Six impenetrable particles of unequal masses

Point particles of masses 2, 2, 3, 3, 3 and 2 keep that order in a hard box of length 1. H = −Σ(1/mᵢ)∂ᵢ², and ψ vanishes at every contact, so this is a billiard in a 6-simplex. Bound its ground energy E, in units of π².

Bounds are rounded outwards (lower ones down, upper ones up). Percentages come from the printed bounds.

Equal masses m are free fermions with E = 91/m, and adding mass lowers E, so 91/3 ≤ E ≤ 91/2.

Let s₀, …, s₆ be the gaps. Their product φ is positive, and its local energy Hφ/φ, whose minimum is a lower bound (Barta), is 1/(s₀s₁) + 1/(s₁s₂) + 2/(3s₂s₃) + 2/(3s₃s₄) + 2/(3s₄s₅) + 1/(s₅s₆). Apply AM–GM with the weights (8, 6, 5, 5, 4, 8)/36. The resulting monomial is least at s = (8, 14, 11, 10, 9, 12, 8)/72, so π²E ≥ 8×36³/(8¹⁶·9⁹·10¹⁰·11¹¹·12²²·14¹⁴·15¹⁰·16¹⁶)^(1/36), or E ≥ 23.69.

Dropping the kinetic energy of every (k + 1)-th particle turns it into a wall that may stand anywhere. A block between walls costs e/length², and by Hölder the blocks together cost at least (Σ∛e)³. Unequal blocks are triangles and tetrahedra, certified by finite elements. Their e and all cube roots are rounded down.

k | frozen particles | blocks' masses and e | cost
1 | 1, 3, 5 | (2) 1/2; (3) 1/3; (2) 1/2 | (0.793 + 0.693 + 0.793)³ ≥ 11.83
1 | 2, 4, 6 | (2) 1/2; (3) 1/3; (3) 1/3 | (0.793 + 0.693 + 0.693)³ ≥ 10.34
2 | 1, 4 | (2, 3) 2.062; (3, 2) 2.062 | (1.272 + 1.272)³ ≥ 16.46
2 | 2, 5 | (2) 1/2; (3, 3) 5/3; (2) 1/2 | (0.793 + 1.185 + 0.793)³ ≥ 21.27
2 | 3, 6 | (2, 2) 5/2; (3, 3) 5/3 | (1.357 + 1.185)³ ≥ 16.42
3 | 1, 5 | (2, 3, 3) 5.427; (2) 1/2 | (1.757 + 0.793)³ ≥ 16.58
3 | 2, 6 | (2) 1/2; (3, 3, 3) 14/3 | (0.793 + 1.671)³ ≥ 14.95
3 | 3 | (2, 2) 5/2; (3, 3, 2) 5.427 | (1.357 + 1.757)³ ≥ 30.19
3 | 4 | (2, 2, 3) 6.125; (3, 2) 2.062 | (1.829 + 1.272)³ ≥ 29.81

Each particle moves in k of its k + 1 rows, so E ≥ 11.83 + 10.34 ≥ 22.17, E ≥ (16.46 + 21.27 + 16.42)/2 ≥ 27.07 and E ≥ (16.58 + 14.95 + 30.19 + 29.81)/3 ≥ 30.51. From above, try Πsᵃ, with a power a for each gap.

gap | adjacent Σ1/m | a | Σ(1/m)/(2a − 1) | mean s
s₀ | 1/2 | 5/4 | 1/3 | 3.5/26 = 0.135
s₁ | 1/2 + 1/2 = 1 | 3/2 | 1/2 | 4/26 = 0.154
s₂ | 1/2 + 1/3 = 5/6 | 3/2 | 5/12 | 4/26 = 0.154
s₃ | 1/3 + 1/3 = 2/3 | 5/4 | 4/9 | 3.5/26 = 0.135
s₄ | 1/3 + 1/3 = 2/3 | 5/4 | 4/9 | 3.5/26 = 0.135
s₅ | 1/3 + 1/2 = 5/6 | 3/2 | 5/12 | 4/26 = 0.154
s₆ | 1/2 | 5/4 | 1/3 | 3.5/26 = 0.135

With Σ(2a + 1) = 26 and the fourth column's sum, Dirichlet's integral gives π²E ≤ 25×24×(26/9)/4. A polynomial factor improves on it:

degree | terms | E ≤ | excess over 30.51 | time
0 | 1 | 43.91 | 44% | 8 ms
1 | 7 | 43.62 | 43% | 8 ms
2 | 28 | 40.28 | 32% | 10 ms
3 | 84 | 39.67 | 30% | 20 ms

So 30.51 ≤ E ≤ 39.67, where the lower bound is that of k = 3. The last trial state has the mean gaps (0.127, 0.160, 0.153, 0.142, 0.141, 0.151, 0.126).